Squares of differential operators for a position-dependent mass

(a) On the line, with p = −i d/dx, let H = px²p + p² + x⁴ − 6x². Enclose E₀, the infimum of ⟨H⟩.
(b) As in (a), with H = 3px²p + p² + x⁴ − 6x².
(c) As in (a), with H = 4px²p + p² + x⁴ − 6x².

Bounds are rounded outwards (lower ones down, upper ones up). Gaps and percentages come from the rounded numbers as printed.

(a) H is real, so take ψ real. Products are reduced by parts: ∫fψψ′ = −½∫f′ψ².

The squares
  ‖x²ψ − 3ψ‖² = ⟨x⁴ − 6x² + 9⟩
  ‖xψ′‖² = ⟨px²p⟩
  ‖ψ′‖² = ⟨p²⟩
add up to ⟨H + 9⟩, so E₀ ≥ −9.

Mixing xψ′ into the squares does better:
  ‖x²ψ + xψ′ − (3/2)ψ‖² = ⟨px²p + x⁴ − 6x² + 15/4⟩
  ‖ψ′‖² = ⟨p²⟩
These add up to ⟨H + 15/4⟩, so E₀ ≥ −15/4 = −3.75.

The state e^(−x²/4) has ⟨px²p⟩ = 3/4, ⟨p²⟩ = 1/4, ⟨x⁴⟩ = 3 and ⟨x²⟩ = 1, so E₀ ≤ 3/4 + 1/4 + 3 − 6 = −2.

The state (1 + 2x²)e^(−x²/2) has ⟨px²p⟩ = 7/4, ⟨p²⟩ = 1/2, ⟨x⁴⟩ = 23/4 and ⟨x²⟩ = 11/6, so E₀ ≤ 7/4 + 1/2 + 23/4 − 11 = −3.

So −3.75 ≤ E₀ ≤ −3.00, a gap of 14% of the height above the least value of H's Weyl symbol (5.50). Numerically (uncertified) E₀ ≈ −3.000. On the same scale the lower bounds −9.00 and −3.75 miss it by 109% and 14%, and the upper bounds −2.00 and −3.00 by 18% and under 0.01%.

(b) The squares
  ‖x²ψ − 3ψ‖² = ⟨x⁴ − 6x² + 9⟩
  3‖xψ′‖² = ⟨3px²p⟩
  ‖ψ′‖² = ⟨p²⟩
add up to ⟨H + 9⟩, so E₀ ≥ −9.

Mixing xψ′ into the squares does better:
  ‖x²ψ + (17/10)xψ′ − (1/2)ψ‖² = ⟨(289/100)px²p + x⁴ − (61/10)x² + 11/10⟩
  (11/100)‖xψ′ + (5/11)ψ‖² = ⟨(11/100)px²p − 3/110⟩
  ‖ψ′ + (3/10)xψ‖² = ⟨p² + (9/100)x² − 3/10⟩
  (1/100)‖xψ‖² = ⟨(1/100)x²⟩
These add up to ⟨H + 17/22⟩, so E₀ ≥ −17/22 > −0.773.

The state e^(−x²/4) has ⟨px²p⟩ = 3/4, ⟨p²⟩ = 1/4, ⟨x⁴⟩ = 3 and ⟨x²⟩ = 1, so E₀ ≤ 9/4 + 1/4 + 3 − 6 = −1/2 = −0.5.

So −0.773 ≤ E₀ ≤ −0.500, a gap of 4.0% of the height above the least value of H's Weyl symbol (6.91). Numerically (uncertified) E₀ ≈ −0.5935. On the same scale the lower bounds −9.000 and −0.773 miss it by 122% and 2.6%, and the upper by 1.4%.

(c) The squares
  ‖x²ψ − 3ψ‖² = ⟨x⁴ − 6x² + 9⟩
  4‖xψ′‖² = ⟨4px²p⟩
  ‖ψ′‖² = ⟨p²⟩
add up to ⟨H + 9⟩, so E₀ ≥ −9.

Mixing xψ′ into the squares does better:
  ‖x²ψ + 2xψ′ − (1/5)ψ‖² = ⟨4px²p + x⁴ − (32/5)x² + 11/25⟩
  ‖ψ′ + (3/5)xψ‖² = ⟨p² + (9/25)x² − 3/5⟩
  (1/25)‖xψ‖² = ⟨(1/25)x²⟩
These add up to ⟨H − 4/25⟩, so E₀ ≥ 4/25 = 0.16.

The state e^(−x²/4) has ⟨px²p⟩ = 3/4, ⟨p²⟩ = 1/4, ⟨x⁴⟩ = 3 and ⟨x²⟩ = 1, so E₀ ≤ 3 + 1/4 + 3 − 6 = 1/4 = 0.25.

So 0.160 ≤ E₀ ≤ 0.250, a gap of 1.2% of the height above the least value of H's Weyl symbol (7.24). Numerically (uncertified) E₀ ≈ 0.2410. On the same scale the lower bounds −9.000 and 0.160 miss it by 128% and 1.1%, and the upper by 0.12%.